Temple's inequality by Wick ordering in two dimensions

(a) A particle in two dimensions has H = −∇² + V with V = x⁴/4 + x³y/5 + y⁴/5 + 4x² + y² (ħ²/2m = 1). E₀ is its lowest energy. Enclose E₀ from the mean and variance of H in a Gaussian.
(b) As in (a), with V = x⁴/4 + x³y/5 + y⁴ + 4x² + y².
(c) As in (a), with V = x⁴/4 + x³y/5 + 2y⁴ + 4x² + y².

Bounds are rounded outwards (lower ones down, upper ones up), and energy variances are rounded up. Gaps and percentages come from the rounded numbers as printed.

(a) The ground state is unchanged by every reversal of coordinates that keeps V; let E₁ be the next such level. With V₀ = 4x² + 9y²/4,
  V − V₀ = (1/4)(x² + 2xy/5 − y²/5)² + (19/100)(2xy/19 + y² − 125/38)² + (11/190)(xy + 25/22)² − 375/176
V₀'s first such excited state is the one that grows as y² times its Gaussian, at 2 + 3/2 + 3 + 3 = 19/2, so E₁ ≥ 19/2 − 375/176 > 73/10 = ρ. If E₁ ≥ ρ, then (H − E₀)(H − ρ) ≥ 0, so a state of mean energy η < ρ and variance σ² gives Temple's bounds η − σ²/(ρ − η) ≤ E₀ ≤ η.

If a Gaussian φ² gives x the variance α, the Wick powers :x²: = x² − α, :x³: = x³ − 3αx and :x⁴: = x⁴ − 6αx² + 3α² are orthogonal, with ⟨(:xⁿ:)²⟩ = n!αⁿ. Mixed powers are their products. In them, the constant term of Hφ/φ is η and the rest gives σ².

Take φ = e^(−x² − 3y²/4), with variances (1/4, 1/3). Then
  Hφ/φ = x⁴/4 + x³y/5 + y⁴/5 − 5y²/4 + 7/2
    = (1/4):x⁴: + (1/5):x³y: + (1/5):y⁴: + (3/8):x²: + (3/20):xy: − (17/20):y²: + 1023/320
  σ² = (1/4)²(3/32) + (1/5)²(1/32) + (1/5)²(8/27) + (3/8)²(1/8) + (3/20)²(1/12) + (17/20)²(2/9) ≤ 0.199
with 81% of that from :y²:. So η = 1023/320 and E₀ ≥ 1023/320 − 0.199/(73/10 − 1023/320) > 3.1483.

Take φ = e^(−25x²/24 − 5y²/8), with variances (6/25, 2/5). Then
  Hφ/φ = x⁴/4 + x³y/5 + y⁴/5 − 49x²/144 − 9y²/16 + 10/3
    = (1/4):x⁴: + (1/5):x³y: + (1/5):y⁴: + (71/3600):x²: + (18/125):xy: − (33/400):y²: + 5936/1875
  σ² = (1/4)²(31104/390625) + (1/5)²(2592/78125) + (1/5)²(384/625) + (71/3600)²(72/625) + (18/125)²(12/125) + (33/400)²(8/25) ≤ 0.0351
with 70% of that from :y⁴:. So η = 5936/1875 and E₀ ≥ 5936/1875 − 0.0351/(73/10 − 5936/1875) > 3.1573.

So 3.1573 ≤ E₀ ≤ 3.1659, a gap of 0.27% of the zero-point energy. Numerically (uncertified) E₀ ≈ 3.16249. On the same scale the lower bounds 3.1483 and 3.1573 miss it by 0.45% and 0.16%, and the upper bounds 3.1969 and 3.1659 by 1.1% and 0.11%.

(b) With V₀ = 4x² + 4y²,
  V − V₀ = (1/4)(x² + 2xy/5 − 2y²/3)² + (8/9)(3xy/40 + y² − 27/16)² + (173/600)(xy + 135/346)² − 891/346
V₀'s first such excited state is the one that grows as x² times its Gaussian, at 2 + 2 + 4 + 4 = 12, so E₁ ≥ 12 − 891/346 > 47/5 = ρ.

Take φ = e^(−x² − y²), with variances (1/4, 1/4). Then
  Hφ/φ = x⁴/4 + x³y/5 + y⁴ − 3y² + 4
    = (1/4):x⁴: + (1/5):x³y: + :y⁴: + (3/8):x²: + (3/20):xy: − (3/2):y²: + 223/64
  σ² = (1/4)²(3/32) + (1/5)²(3/128) + (3/32) + (3/8)²(1/8) + (3/20)²(1/16) + (3/2)²(1/8) ≤ 0.401
with 70% of that from :y²:. So η = 223/64 and E₀ ≥ 223/64 − 0.401/(47/5 − 223/64) > 3.416.

Take φ = e^(−x² − 5y²/6), with variances (1/4, 3/10). Then
  Hφ/φ = x⁴/4 + x³y/5 + y⁴ − 16y²/9 + 11/3
    = (1/4):x⁴: + (1/5):x³y: + :y⁴: + (3/8):x²: + (3/20):xy: + (1/45):y²: + 16561/4800
  σ² = (1/4)²(3/32) + (1/5)²(9/320) + (243/1250) + (3/8)²(1/8) + (3/20)²(3/40) + (1/45)²(9/50) ≤ 0.221
with 88% of that from :y⁴:. So η = 16561/4800 and E₀ ≥ 16561/4800 − 0.221/(47/5 − 16561/4800) > 3.413.

So 3.416 ≤ E₀ ≤ 3.451, a gap of 1.0% of the zero-point energy. Numerically (uncertified) E₀ ≈ 3.4367. On the same scale the lower bounds 3.416 and 3.413 miss it by 0.60% and 0.69%, and the upper bounds 3.485 and 3.451 by 1.4% and 0.42%.

(c) With V₀ = 4x² + 4y²,
  V − V₀ = (1/4)(x² + 2xy/5 − y²)² + (7/4)(2xy/35 + y² − 6/7)² + (159/350)(xy + 10/53)² − 69/53
V₀'s first such excited state is the one that grows as x² times its Gaussian, at 2 + 2 + 4 + 4 = 12, so E₁ ≥ 12 − 69/53 > 53/5 = ρ.

Take φ = e^(−x² − y²), with variances (1/4, 1/4). Then
  Hφ/φ = x⁴/4 + x³y/5 + 2y⁴ − 3y² + 4
    = (1/4):x⁴: + (1/5):x³y: + 2:y⁴: + (3/8):x²: + (3/20):xy: + 235/64
  σ² = (1/4)²(3/32) + (1/5)²(3/128) + 2²(3/32) + (3/8)²(1/8) + (3/20)²(1/16) ≤ 0.401
with 94% of that from :y⁴:. So η = 235/64 and E₀ ≥ 235/64 − 0.401/(53/5 − 235/64) > 3.613.

So 3.613 ≤ E₀ ≤ 3.672, a gap of 1.6% of the zero-point energy. Numerically (uncertified) E₀ ≈ 3.6519. On the same scale the lower bound misses it by 1.1%, and the upper by 0.55%.